A two-dimensional donor in a disc with a magnetic field and a Robin wall: Temple and Lehmann bounds

In effective atomic units, H = ½(−i∇ + A)² − 1/r acts in the 2D continuum region r < 3, with ∂ψ/∂r = −½ψ at r = 3. The vector potential A_φ = ½r describes a uniform field B = 1. States go as e^(imφ). Enclose E, the lowest level with m = 0. Levels are counted within that sector.

Bounds, including intermediate ones, are rounded outwards (lower ones down, upper ones up). Gaps and percentages come from the printed numbers.

If E < ρ ≤ E₂, the second level, then (H − E)(H − ρ) ≥ 0. That gives Temple's E ≥ ⟨H⟩ − variance/(ρ − ⟨H⟩) whenever ⟨H⟩ < ρ. Here ½(m/r + A_φ)² = 0.125r². A polynomial with one node whose local energy Hψ/ψ is proved to exceed 0.41 shows that E₂ does too. Rounding down, take ρ = 0.4.

Put r = 3x and write the radial function as f(x). On 0 < x < 1,
  Hf = [−4x f″ − 4f′ − (24 − 81x³)f]/(72x).
The measure is x dx, and f needs f′(1) = −(3/2)f(1). In two dimensions ⟨H²⟩ diverges without the cusp f′(0) = −6f(0), so that is imposed too. The first four basis functions are
  f₁ = 7 − 42x + 27x²,  Hf₁ = 8 − 9x + (63/8)x² − (189/4)x³ + (243/8)x⁴
  f₂ = 9x² − 7x³,  Hf₂ = −2 + ½x + (7/3)x² + (81/8)x⁴ − (63/8)x⁵
  f₃ = 11x³ − 9x⁴,  Hf₃ = −(11/2)x + (13/3)x² + 3x³ + (99/8)x⁵ − (81/8)x⁶
  f₄ = 13x⁴ − 11x⁵,  Hf₄ = −(104/9)x² + (197/18)x³ + (11/3)x⁴ + (117/8)x⁶ − (99/8)x⁷
i, j | ⟨fᵢ, fⱼ⟩ | ⟨fᵢ, Hfⱼ⟩ | ⟨Hfᵢ, Hfⱼ⟩
1, 1 | 319/10 | 5127/320 | 152893/8960
1, 2 | −143/20 | −1223/320 | −949373/197120
2, 2 | 13/8 | 899/960 | 3709379/2661120
1, 3 | −1693/280 | −8387/2240 | −495851/98560
2, 3 | 39/28 | 4429/4620 | 2343857/1572480
3, 3 | 49/40 | 3373/3360 | 59129627/34594560
1, 4 | −125/24 | −23977/6720 | −11927651/2306304
2, 4 | 437/360 | 312629/332640 | 2954015/1886976
3, 4 | 49/45 | 98941/98280 | 3762323/1995840
4, 4 | 59/60 | 93659/90720 | 59981107/27675648

Alone, f₁ has ⟨H⟩ = 5127/10208 ≈ 0.50, which isn't below 0.4, so it gives no lower bound.
The 2×2 secular equation 109824ε² − 192884ε + 60993 = 0 has roots 0.41364 and 1.3427 (rounded up), so E ≤ 0.41364.
The 3×3 secular equation ε³ − 0.816492ε² − 3.59727ε + 1.55831 ≈ 0 has roots −1.7492, 0.41402 and 2.1518 (rounded up), so E ≤ −1.7492. Lehmann's vector, which maximizes the Temple bound, is near
  f = 3f₁ + 16f₂ − 5f₃ = 21 − 126x + 225x² − 167x³ + 45x⁴,
  Hf = −8 + (17/2)x + (943/24)x² − (627/4)x³ + (2025/8)x⁴ − (1503/8)x⁵ + (405/8)x⁶,
with ⟨H⟩ = 78913/433224 ≈ 0.182 and variance 0.5184. Subtracting 0.5184/0.218 ≈ 2.38 gives E ≥ −2.20.
The 4×4 secular equation ε⁴ − 5.71196ε³ − 1.72023ε² + 21.5106ε − 8.17524 ≈ 0 has roots −1.9477, 0.41060, 1.9173 and 5.3319 (rounded up), so E ≤ −1.9477. Lehmann's vector is near
  f = 12f₁ + 104f₂ − 84f₃ + 27f₄ = 84 − 504x + 1260x² − 1652x³ + 1107x⁴ − 297x⁵,
  Hf = −112 + 406x − (2033/6)x² − (1047/2)x³ + (3033/2)x⁴ − (3717/2)x⁵ + (9963/8)x⁶ − (2673/8)x⁷,
with ⟨H⟩ ≈ −1.724 and variance 0.5540. Subtracting 0.5540/2.124 ≈ 0.261 gives E ≥ −1.985.

More polynomials close the gap, which is given relative to Δ = E₂ − E ≈ 2.37:
functions | Ritz upper | Temple with Ritz's vector | Lehmann lower | gap/Δ | seconds
1 | 0.51 | no bound | no bound | – | <0.001
2 | 0.42 | no bound | no bound | – | 0.002
3 | −1.74 | −2.39 | −2.17 | 0.18 | 0.004
4 | −1.947 | −1.986 | −1.982 | 0.015 | 0.005
6 | −1.95529 | −1.95545 | −1.95543 | 5.9e-5 | 0.01
8 | −1.95530781 | −1.95530814 | −1.95530809 | 1.2e-7 | 0.01
11 | −1.9553078245184 | −1.9553078245304 | −1.9553078245271 | 3.7e-12 | 0.02

At ρ = 0.4, raising the lower bound from −1.982 to −1.9553078245271 closes 76% of the 4-function gap.

Local-energy bounds on the same level with ∂ψ/∂r = −σψ at r = 3:
σ | lower | upper
0 | −1.9554 | −1.9553
0.3 | −1.9554 | −1.9553
3 | −1.9552 | −1.9551
∞ (ψ = 0) | −1.9550 | −1.9549